The magnetization curve of the spin-(3/2, ½) Heisenberg comb

Each cell n ∈ ℤ has spins aₙ and bₙ of lengths 3/2 and ½ (ħ = 1), and

H = H₀ − h Sᶻ_total, with H₀ = Σₙ [aₙ·aₙ₊₁ + aₙ·bₙ].

Bound M, the ground state's Sᶻ per cell, for h ≥ 0.

Bounds on energies, M and h are rounded outwards (lower ones down, upper ones up). Widths come from the printed bounds.

Let e(h) be the ground-state energy per cell. At h = 4.8, the translates of

K = a₁·a₂ + a₁·b₁ − 2.75 aᶻ₁ − 2.05 aᶻ₂ − 4.8 bᶻ₁

add up to H. The lowest sectors of K begin at −6.370 for total Sᶻ = ½ (7 states), −7.462 for 3/2 (5), −7.539 for 5/2 (3) and −6.6 for 7/2 (1). So e(4.8) ≥ −7.539.

Below, L ≤ e comes in the same way from clusters of up to eight spins, with optimized weights. These are separate certificates, which are not printed, and L(4.8) = −7.292 improves on the bound from K. A matrix-product state with ⟨H₀⟩ ≤ ε and magnetization m (both rounded safely) gives e ≤ U = ε − hm, rounded up. Reversing all spins shows that M ≥ 0 for h > 0. A ground state at h is a trial state at h′, so (h′ − h)M ≤ U(h) − L(h′), and the best h′ on each side gives the last column. A cluster certificate proves M = 2 for h > 6.646.

h | ε | m | U | L | proved M
0 | −3.7057 | 0 | −3.7057 | −3.863 | within ±0.29
0.6 | −3.6485 | 0.1657 | −3.7479 | −3.887 | 0 to 0.49
1.2 | −3.4547 | 0.3809 | −3.9117 | −4.042 | 0.04 to 0.69
1.8 | −3.1546 | 0.5818 | −4.2018 | −4.33 | 0.26 to 0.86
2.4 | −2.7795 | 0.7608 | −4.6054 | −4.736 | 0.46 to 1.02
3 | −2.3283 | 0.9281 | −5.1126 | −5.224 | 0.65 to 1.18
3.6 | −1.793 | 1.0903 | −5.718 | −5.82 | 0.82 to 1.32
4.2 | −1.1681 | 1.2506 | −6.4206 | −6.522 | 1.00 to 1.46
4.8 | −0.4484 | 1.4105 | −7.2188 | −7.292 | 1.16 to 1.62
5.4 | 0.376 | 1.5721 | −8.1133 | −8.186 | 1.36 to 1.75
6 | 1.3089 | 1.7358 | −9.1059 | −9.162 | 1.53 to 1.85
6.6 | 2.5873 | 1.9377 | −10.2015 | −10.2115 | 1.73 to 1.998
7.2 | 3 | 2 | −11.4 | −11.4 | 2

The trial magnetization rises at every step of this grid until it saturates.

At h = 3.6, the rows 3 and 4.8 give (−5.224 + 5.718)/0.6 ≤ M ≤ (−5.718 + 7.292)/1.2. That interval depends on the cluster (a run of sites in the order a₁, b₁, a₂, …) as follows.

best of up to three clusters of each length, by the sum of both L | L(3) | L(4.8) | M(3.6) | width, as a part of saturation | time
a₁b₁a₂ | −5.708 | −7.539 | 0.01 to 1.52 | 76% | 0.06 s
a₁…b₂ | −5.663 | −7.523 | 0.09 to 1.51 | 71% | 0.07 s
a₁…a₃ | −5.336 | −7.392 | 0.63 to 1.40 | 39% | 0.2 s
a₁…b₃ | −5.322 | −7.388 | 0.66 to 1.40 | 37% | 0.4 s
a₁…a₄ | −5.23 | −7.294 | 0.81 to 1.32 | 26% | 1 s
first table (up to 8 spins) | −5.224 | −7.292 | 0.82 to 1.32 | 25% | 2 s

The rounded table can't prove an exactly flat plateau, but it limits how wide one can be. A state of magnetization M has ⟨H₀⟩ ≥ L + hM for every row of the first table. To be a ground state it must lie at or below every trial energy, which is possible only between the fields listed here for chosen values of M.

M | ⟨H₀⟩ ≥ | lowest h | highest h
0 | −3.863 | 0 | (−3.4547 + 3.863)/0.3809 ≤ 1.08
1 | −2.22 | (−2.22 + 2.7795)/(1 − 0.7608) ≥ 2.33 | (−1.1681 + 2.22)/(1.2506 − 1) ≤ 4.20